Is there a gap in a four-state chain with the moves 01 ↔ 10, 02 ↔ 11, 03 ↔ 12 and 23 ↔ 32?

Each site of an infinite chain has the states |0⟩, |1⟩, |2⟩, |3⟩, and H = Σhᵢ, where hᵢ acts on 2 consecutive sites as 3P₁ + 2P₂ + P₃ + 3P₄ + 2P₅, with orthogonal projectors on
P₁: 2|01⟩ + |10⟩
P₂: 2|02⟩ − 3|11⟩
P₃: 2|03⟩ − |12⟩
P₄: |23⟩ − |32⟩
P₅: |31⟩
Bound Δ, the infimum of the positive spectrum over all finite defects and domain walls between zero-energy states.

Lower bounds on the levels εₘ are rounded down.

The moves conserve the count N(1) + 2N(2) + 3N(3). Up to period 3, the repeating patterns on which no term acts are 0, 2 and 3.

On 3 sites, h₁+h₂ splits the strings on which it acts into connected classes. Those with the lowest nonzero levels are:
002 011 020 101 110: [[40,−60,0,0,0], [−60,246,0,78,0], [0,0,40,0,−60], [0,78,0,195,78], [0,0,−60,78,129]]/65, eigenvalues 0, 0.337, 1.52, 3.17, 4.97
003 012 021 102 111: [[52,−26,0,0,0], [−26,169,0,78,0], [0,0,40,0,−60], [0,78,0,79,−60], [0,0,−60,−60,180]]/65, characteristic polynomial x(4225x⁴ − 33800x³ + 85487x² − 73108x + 19056), eigenvalues 0, 0.492, 0.836, 2.93, 3.75
013 022 103 112: [[156,0,78,0], [0,40,0,−60], [78,0,91,−26], [0,−60,−26,103]]/65, characteristic polynomial x(325x³ − 1950x² + 3329x − 1368), eigenvalues 0, 0.602, 2.16, 3.24
023 032 113 122: [[275,−195,−120,0], [−195,299,0,−52], [−120,0,180,0], [0,−52,0,26]]/130, characteristic polynomial x(65x³ − 390x² + 577x − 174), eigenvalues 0, 0.405, 1.70, 3.90
031 121: [[14,−2], [−2,1]]/5, characteristic polynomial 5x² − 15x + 2, eigenvalues (15 − √185)/10, (15 + √185)/10
302 311: [[8,−12], [−12,44]]/13, characteristic polynomial 13x² − 52x + 16, eigenvalues (26 − 6√13)/13, (26 + 6√13)/13
303 312: [[4,−2], [−2,11]]/5, characteristic polynomial 5x² − 15x + 8, eigenvalues (15 − √65)/10, (15 + √65)/10

Lower bounds. Let εₘ be the least nonzero level of m consecutive terms with open ends. Terms more than 1 apart commute, so their products are ≥ 0, and ‖h‖ ≤ 3. Squaring the block and adding its translates, as Knabe did, then gives Δ ≥ (mεₘ − 3)/(m − 1), which no length below makes positive. A semidefinite program also looks for a γ for which H² − γH splits into positive m-term pieces and positive distant products, so Δ ≥ γ.
m | largest matrix | εₘ ≥ | in the class of | unknowns in the program | γ | seconds
2 | 5 | 0.1398 | 031 | 5 | fails (≈ −1.5) | 0.02
3 | 14 | 0.00495 | 0013 | 67 | fails (≈ −0.27) | 0.09
4 | 40 | 0.00156 | 00233 | – | not run | 0.1
5 | 118 | 0.000294 | 002333 | – | not run | 0.4

Upper bounds. H maps a finite defect in such patterns only to other shapes and positions of it, and any positive level among these is at least Δ (z is the Bloch phase per step, tried at ±1). A search of hundreds of defects for low levels gave these examples:
- …222 03 000… and …222 12 000… form a closed class, which stays in place. On it 5H = [[4,−2], [−2,1]]. Here there is 1 zero mode, and the next level is 1.
- …000 1 000… only hops, in steps of 1. On it 5H = 15 + 6z + 6z⁻¹. At z = −1 this is 3/5.
- …222 3 222… only hops, in steps of 1. On it 2H = 6 − 3z − 3z⁻¹. Its rank is 0 at z = 1 but 1 at z = −1. So a band rises continuously from zero, as about 1.5 times the squared change in wave number.

Hence Δ = 0, and no block of any length could give a positive bound.